Bounds on the magnetization of the ionic Hubbard model on the orthogonal-dimer chain at n = 1

Spin-½ electrons move on an infinite one-dimensional lattice with sites A, B, C and D in each cell. Each cell's bonds, with the far end's cell offset in brackets, are of three types:
  α (sides): A–B, A–C, B–D, C–D
  β (dimers): B–C
  γ (dimers): D–A(1)
Each site has three bonds.

  H = −Σ_bonds t T_ij + Σ_sites [U d_i + ε n_i],

with T_ij = Σ_σ (c†_iσ c_jσ + h.c.), n_i = n_i↑ + n_i↓ and d_i = n_i↑ n_i↓. Here t = 1 and U = 8; ε = −3 on A and D; ε = 3 on B and C. There is n = 1 electron per site. Let m be twice the total Sᶻ per site, and e(m) the lowest energy per site at that m. How large can m be in a ground state, with and without a field term −b m?

Bounds are rounded outwards (lower ones down, upper ones up), and the lines' intercepts down. Percentages come from the printed numbers, and the percentage of saturation is rounded up.

Lower bounds come from Anderson's argument. In a symmetry-averaged state equivalent terms have equal means, so one cell of H − μ Σ n_i − 2bSᶻ has the same mean as any cluster operator h with the same total coefficient for each type of term. That mean is at least the lowest level of h over all particle numbers. The equivalent sites are A ~ D and B ~ C. The coefficients are optimized on the sites B0 C0 D0 A1, and then on A0 B0 C0 D0 A1 B1 C1 D1, there with T_ij and S_i·S_j allowed on further pairs (S_i the spin at i), in 11 s a point. Sites are named by position, so B1 is site B of cell 1. Upper bounds are from matrix-product states of bond dimension up to 56. The gap between the two is given relative to the energy 0.6475 that the lowest trial state gains over uncorrelated sites, filled at random so as to minimize just the on-site terms. These have energy 0.

At m = 1/4, with sites numbered from 1 as listed, the coefficients on four sites, at μ = 4.33 and b = 0.69, round to
  h = −4(T_13 + T_23)/2 − T_12 − T_34 + 14.65 d_3 + 1.35 d_4 + 16(d_1 + d_2)/2 − 13.15 n_3 − 1.51 n_4 − 2.66(n_1 + n_2)/2 − 2.46 Sᶻ_3 − 0.3 Sᶻ_4 − 2.76(Sᶻ_1 + Sᶻ_2)/2.
With 0, 1, 2, … electrons the lowest levels are about 0.00, −15.12, −19.00, −20.67, −21.017, −21.000, −18.94, −11.00, −2.64. The proved minimum gives e ≥ [−21.0173 + 4.33 × 4 + 0.69]/4 ≥ −0.7519.

At m = 5/6, the coefficients on four sites, at μ = 3.57 and b = 1.05, round to
  h = −4(T_13 + T_23)/2 − T_12 − T_34 + 14.18 d_3 + 1.82 d_4 + 16(d_1 + d_2)/2 − 11.31 n_3 − 1.83 n_4 − 1.14(n_1 + n_2)/2 − 3.61 Sᶻ_3 − 0.59 Sᶻ_4 − 4.2(Sᶻ_1 + Sᶻ_2)/2.
The levels are about 0.00, −13.91, −16.55, −18.482, −18.480, −18.473, −15.31, −6.04, 3.44. The proved minimum gives e ≥ [−18.4818 + 3.57 × 4 + 1.05 × 10/3]/4 ≥ −0.1755. A separate certificate, not shown, has less rounded coefficients, and its own minimum over all particle numbers gives −0.1753.

The table's other lower bounds, including all those on 8 sites, come from separate certificates that are not shown. Unless stated otherwise, what follows uses the better lower bound in each row. Full polarization is m = 1. Each certificate holds at every m, as a line of slope b below e(m).
m | lower bound, 4 sites | lower bound, 8 sites | upper bound | gap | the better bound's line
0 | −0.8225 | −0.6785 | −0.6475 | 4.8% | −0.6785 − 0.004m
1/4 | −0.7519 | −0.6054 | −0.5762 | 4.5% | −0.7102 + 0.419m
1/2 | −0.5249 | −0.4457 | −0.4372 | 1.3% | −0.8742 + 0.857m
2/3 | −0.3501 | −0.3009 | −0.2953 | 0.86% | −0.8843 + 0.875m
3/4 | −0.2627 | −0.2274 | −0.2238 | 0.56% | −0.9092 + 0.909m
5/6 | −0.1753 | −0.1517 | −0.1492 | 0.39% | −0.9092 + 0.909m
The fully polarized state is a single product state, with e(1) = 0 exactly.

Without a field, no line may lie above a trial energy at the ground state's m. Here the state with m = 0 reaches −0.6475, so m ≤ (−0.6475 + 0.7102)/0.419 ≤ 0.15. That is 15% of saturation at most. By convexity and spin reversal e(0) is the minimum, so full polarization costs at least 0.0000 + 0.6475 = 0.6475 and at most 0.0000 + 0.6785 = 0.6785 per site. To beat the state with m = 3/4, saturation needs b ≥ (0.0000 + 0.2238)/0.25 ≥ 0.895.

In a field, m minimizes e − bm. A line a + sm and a trial value Φ of e − bm then require a + (s − b)m ≤ Φ.
  At b = 0.2 the state with m = 0 reaches −0.6475, so m ≤ (−0.6475 + 0.7102)/(0.419 − 0.2) ≤ 0.29.
  At b = 0.4 the state with m = 1/4 reaches −0.6762, so m ≤ (−0.6762 + 0.8742)/(0.857 − 0.4) ≤ 0.44.
  At b = 0.5 the state with m = 1/4 reaches −0.7012, so m ≥ (−0.7012 + 0.6785)/(−0.004 − 0.5) ≥ 0.04 and m ≤ (−0.7012 + 0.8742)/(0.857 − 0.5) ≤ 0.49.
  At b = 0.7 the state with m = 1/2 reaches −0.7872, so m ≥ (−0.7872 + 0.7102)/(0.419 − 0.7) ≥ 0.27 and m ≤ (−0.7872 + 0.8742)/(0.857 − 0.7) ≤ 0.56.

Convexity also brackets the field that holds a given m between chords:
  m = 1/4: b ≥ (−0.6054 + 0.6475)/0.25 ≥ 0.16 and b ≤ (−0.4372 + 0.6054)/0.25 ≤ 0.68
  m = 1/2: b ≥ (−0.4457 + 0.5762)/0.25 ≥ 0.52 and b ≤ (−0.2238 + 0.4457)/0.25 ≤ 0.89
  m = 2/3: b ≥ (−0.3009 + 0.4372)/(1/6) ≥ 0.81 and b ≤ (0.0000 + 0.3009)/(1/3) ≤ 0.91
  m = 3/4: b ≥ (−0.2274 + 0.4372)/0.25 ≥ 0.83 and b ≤ (0.0000 + 0.2274)/0.25 ≤ 0.91
  m = 5/6: b ≥ (−0.1517 + 0.2238)/(1/12) ≥ 0.86 and b ≤ (0.0000 + 0.1517)/(1/6) ≤ 0.92